Ising model on the two-sublattice bcc lattice, with J₁, J₂ and J₃

The infinite two-sublattice bcc lattice consists of the integer points (x, y, z) with all three coordinates even (type A) or all odd (type B), with metric R² = x² + y² + z². Each site has a spin σ = ±1, and H = Σ J σᵢσⱼ, counting each pair once, with couplings labelled by symmetry class.

class | R² | example | pairs per site
1 | 3 | (0,0,0) to (1,1,1), A–B | 4
2 | 4 | (0,0,0) to (2,0,0), A–A | 3/2
3 | 8 | (0,0,0) to (2,2,0), A–A | 3

Bound the ground-state energy per site, E₀, for (J₁, J₂, J₃) = (−3, 2, 2), (2, 1, 1) and (3, 1, 1).

With spatial averages C = ⟨σᵢσⱼ⟩, the energy per site is E = 4J₁C₁ + (3/2)J₂C₂ + 3J₃C₃. An inequality that holds in every state of a small cluster can be averaged over all the cluster's symmetry images. That makes it a linear constraint on these moments in any configuration, periodic or not. Below, a, b, c, … are the values on a cluster's sites, in order, and brackets give the classes of their pairs. Each step adds a constraint that the last optimum violates, and minimizes E again. The steps were picked from a wider search, with the final certificate known.

For (−3, 2, 2), E = −12C₁ + 3C₂ + 6C₃. Term by term, E ≥ −21 at the moments (C₁, C₂, C₃) = (1, −1, −1).
On the triangle a (0,0,0), b (2,2,0), c (1,1,1) [ac, bc in class 1; ab in 3], ⟨(a+b−c)²⟩ = 3 − 4C₁ + 2C₃ ≥ 1, as the sum is odd, so L₁ = 1 − 2C₁ + C₃ ≥ 0. It was −2 at the last optimum; now linear programming gives E ≥ −9 at (1, −1, 1).
On the triangle a (0,0,0), b (2,0,0), c (1,1,1) [ac, bc in 1; ab in 2], (a+b−c)² ≥ 1 gives L₂ = 1 − 2C₁ + C₂ ≥ 0. It was −2, but (0, −1, −1) still reaches −9.
On (2,0,0), (0,2,0), (0,0,2) [all pairs in class 3], (a+b+c)² ≥ 1 gives L₃ = 1 + 3C₃ ≥ 0. It was −2; now E ≥ −7 at (1/3, −1/3, −1/3).
On a (0,0,0), b (2,0,0), c (0,2,0), d (2,2,0), e (1,1,1) [ae, be, ce, de in 1; ab, ac, bd, cd in 2; ad, bc in 3], ⟨(a+b+c+d−e)²⟩ = 5 − 8C₁ + 8C₂ + 4C₃ ≥ 1, so L₄ = 1 − 2C₁ + 2C₂ + C₃ ≥ 0. It was −2/3; now E ≥ −6 at (1/2, 0, 0).
The certificate is E + 6 = (9/2)L₁ + (3/2)L₄, in which no term is negative. From above, a search of periodic cells suggests σ = −1 only at (0,0,0), with periods (2,2,2), (2,−2,2), (−2,2,2) (8-site cell). Per cell 8 of 32, 6 of 12 and 12 of 24 pairs are antiparallel, which matches the optimum, so E₀ = −6.
Relative to the ordering energy (a uniformly random configuration’s energy minus this one’s), 6, the gap went 250%, 50%, 50%, 17%, 0, and dropping one constraint reopens it to 83% (L₁) or 17% (L₄). For general couplings the multipliers are (6J₃ − 4J₁ − 3J₂)/4 on L₁, −2J₁ − 3J₃ on L₂ and (4J₁ + 3J₂ + 6J₃)/4 on L₄. Varying J₂ alone, the proof holds for 0 ≤ J₂ ≤ 8. Below 0 the structure is beaten by σ = +1 everywhere, with moments (1, 1, 1).

For (2, 1, 1), E = 8C₁ + (3/2)C₂ + 3C₃. With L₁ to L₄, E ≥ −21/2 at (−1, −1, −1/3).
On the sites of L₁, (a+b+c)² ≥ 1 gives L₅ = 1 + 2C₁ + C₃ ≥ 0. It was −4/3; now E ≥ −13/2 at (−1, −1, 1).
On the sites of L₂, (a+b+c)² ≥ 1 gives L₆ = 1 + 2C₁ + C₂ ≥ 0. It was −2; now E ≥ −25/6 at (−1/3, −1/3, −1/3).
On the sites of L₄, ⟨(a+b+c+d+e)²⟩ = 5 + 8C₁ + 8C₂ + 4C₃ ≥ 1, so L₇ = 1 + 2C₁ + 2C₂ + C₃ ≥ 0. It was −2/3; now E ≥ −4 at (−1/2, 0, 0).
The certificate is E + 4 = (11/4)L₅ + L₆ + (1/4)L₇. Take σ = +1 only at (0,0,0), (2,0,0), (0,2,0), with periods (2,2,2), (2,−2,2), (−2,2,2) (8-site cell). Per cell 24 of 32, 6 of 12 and 12 of 24 pairs are antiparallel, which matches the optimum, so E₀ = −4.
Relative to the ordering energy, 4, the gap went 163%, 63%, 4.2%, 0, and dropping one constraint reopens it to 88% (L₅), 25% (L₆) or 4.2% (L₇). As C₁ = −1/2 + (1/4)L₅ + (1/2)L₆ − (1/4)L₇, any configuration within ε of E₀ has −1/2 − ε ≤ C₁ ≤ −1/2 + (1/2)ε.

For (3, 1, 1), E = 12C₁ + (3/2)C₂ + 3C₃. With L₁ to L₇, E ≥ −15/2 at (−1, 1, 1).
The certificate is E + 15/2 = 3L₅ + (3/2)L₆ + 3(1 + C₁). Take σ = −1 on type A and σ = +1 on type B. Per cell 8 of 8, 0 of 3 and 0 of 6 pairs are antiparallel, which matches the optimum, so E₀ = −15/2.
Relative to the ordering energy, 15/2, dropping one constraint reopens the gap to 53% (L₅) or 20% (L₆). For general couplings the multipliers are 3J₃ on L₅, 3J₂/2 on L₆ and 4J₁ − 3J₂ − 6J₃ on (1 + C₁). Varying J₂ alone, the proof holds for 0 ≤ J₂ ≤ 2. Above 2 the structure is beaten by σ = +1 only at (0,0,0), (2,0,0), (0,2,0), with periods (2,2,2), (2,−2,2), (−2,2,2) (8-site cell), with moments (−1/2, 0, 0).

The searches whose results were kept took 0.6 s.